A parabolic quantum dot with Dresselhaus coupling in a magnetic field

An electron in the continuum plane has H = ½π² + 18r² + (1/3)(σ_xπ_x − σ_yπ_y), with π = p + 1.75(−y, x) for a field B = 3.5, Pauli matrices σ and ħ = m = e = 1. Enclose E, the second level with J = L_z − σ_z/2 = 3/2.

Bounds, including intermediate ones, are rounded outwards (lower ones down, upper ones up). Relative gaps and percentages come from the printed numbers.

The Fock–Darwin frequencies are Ω = √(36 + 3.0625) = 6.25 and Ω ± B/2 = 8 and 4.5. With n₊ and n₋ circular quanta, L_z = n₊ − n₋ and the energy is 6.25 + 8n₊ + 4.5n₋. The coupling raises n₊ while turning ↓ to ↑, with the squared element (1/3·8)²(n₊ + 1)/6.25 = (256/225)(n₊ + 1), and raises n₋ while turning ↑ to ↓, with 0.36(n₋ + 1). The sector is a chain with energies aᵢ and bonds bᵢ from i to i + 1:
i | n₊, n₋, spin | aᵢ | bᵢ²
0 | 1, 0, ↓ | 14.25 | 512/225
1 | 2, 0, ↑ | 22.25 | 0.36
2 | 2, 1, ↓ | 26.75 | 256/75
3 | 3, 1, ↑ | 34.75 | 0.72
4 | 3, 2, ↓ | 39.25 | 1024/225
5 | 4, 2, ↑ | 47.25 | 1.08
6 | 4, 3, ↓ | 51.75 | 256/45

Cutting the chain gives upper bounds. For lower bounds, Cauchy–Schwarz trades each bond b of the tail for shifts −w and −b²/w of its two sites. If the tail then stays above ε, there are at most as many levels below ε as negative pivots dᵢ = aᵢ − ε − bᵢ²/dᵢ₊₁.

Keep 3 sites, with w alternating between 0.28 and 0.044 from b₂ on. Site 3 becomes 34.75 − 0.044 − (256/75)/0.28 ≥ 22.5155, and site 4 becomes 39.25 − 0.28 − 0.72/0.044 ≥ 22.6063. Every two sites these rise by 8.4 and 4.3. At ε = 22.4385:
  d₂ = 4.3115 − 0.28 ≈ 4.0315
  d₁ = −0.1885 − 0.36/4.0315 ≈ −0.277797
  d₀ = −8.1885 + (512/225)/0.277797 ≈ 0.0029
With one negative pivot, E ≥ 22.4385. The plain cut at ε = 22.4442 has
  d₂ = 4.3058
  d₁ = −0.1942 − 0.36/4.3058 ≈ −0.277808
  d₀ = −8.1942 + (512/225)/0.277808 ≈ −0.0031
With two negative pivots, E ≤ 22.4442.

Keep 5 sites, with w alternating between 0.19 and 0.038 from b₄ on. Site 5 becomes 47.25 − 0.038 − (1024/225)/0.19 ≥ 23.25878362, and site 6 becomes 51.75 − 0.19 − 1.08/0.038 ≥ 23.13894736. Every two sites these rise by 6.5 and 3.0. At ε = 22.43863154:
  d₄ = 16.81136846 − 0.19 ≈ 16.6213685
  d₃ = 12.31136846 − 0.72/16.6213685 ≈ 12.268050727
  d₂ = 4.31136846 − (256/75)/12.268050727 ≈ 4.0331389833
  d₁ = −0.18863154 − 0.36/4.0331389833 ≈ −0.2778920394
  d₀ = −8.18863154 + (512/225)/0.2778920394 ≈ 0.00000013
With one negative pivot, E ≥ 22.43863154. The plain cut at ε = 22.43863178 has
  d₄ = 16.81136822
  d₃ = 12.31136822 − 0.72/16.8113682 ≈ 12.268540058
  d₂ = 4.31136822 − (256/75)/12.268540058 ≈ 4.0331498405
  d₁ = −0.18863178 − 0.36/4.0331498405 ≈ −0.27789203916
  d₀ = −8.18863178 + (512/225)/0.27789203916 ≈ −0.000000100
With two negative pivots, E ≤ 22.43863178.

In exact arithmetic, with gaps relative to the oscillator energy 6.25:
sites | first w | lower | upper | relative gap | seconds
2 | 0.09 | 22.437 | 22.525 | 0.014 | 0.05
3 | 0.28 | 22.4385 | 22.4442 | 9.1e-4 | 0.04
4 | 0.044 | 22.438631 | 22.438653 | 3.5e-6 | 0.04
5 | 0.19 | 22.43863154 | 22.43863178 | 3.8e-8 | 0.04

The eigenstate's weights on sites 0 to 4 are about 0.0321, 0.9465, 0.0209, 4.8e-4 and 1.2e-6 (uncertified). They give ⟨σ_z⟩ ≈ 0.894. Second-order perturbation theory from site 1 gives 22.25 + (512/225)/8 − 0.36/4.5 ≈ 22.4544, which is above the best upper bound by 0.25% of 6.25.

The lowest level at six values of J:
J | without the coupling | lower | upper
3/2 | 14.25 | 13.97408 | 13.97409
1/2 | 6.25 | 6.10973 | 6.10974
−1/2 | 6.25 | 6.16981 | 6.16982
−3/2 | 10.75 | 10.59235 | 10.59236
−5/2 | 15.25 | 15.01737 | 15.01738
−7/2 | 19.75 | 19.44464 | 19.44465
Of these, J = 1/2 is the lowest. Any other J has n₊ ≥ 2 or n₋ ≥ 4, so its quanta carry at least 16. Completing squares with a share 0.1 of that energy absorbs the coupling, and leaves at least 6.25 + 0.9·16 + min(−(32/225)/0.1, −0.08/0.1) ≥ 19.227, so J = 1/2 is the ground state.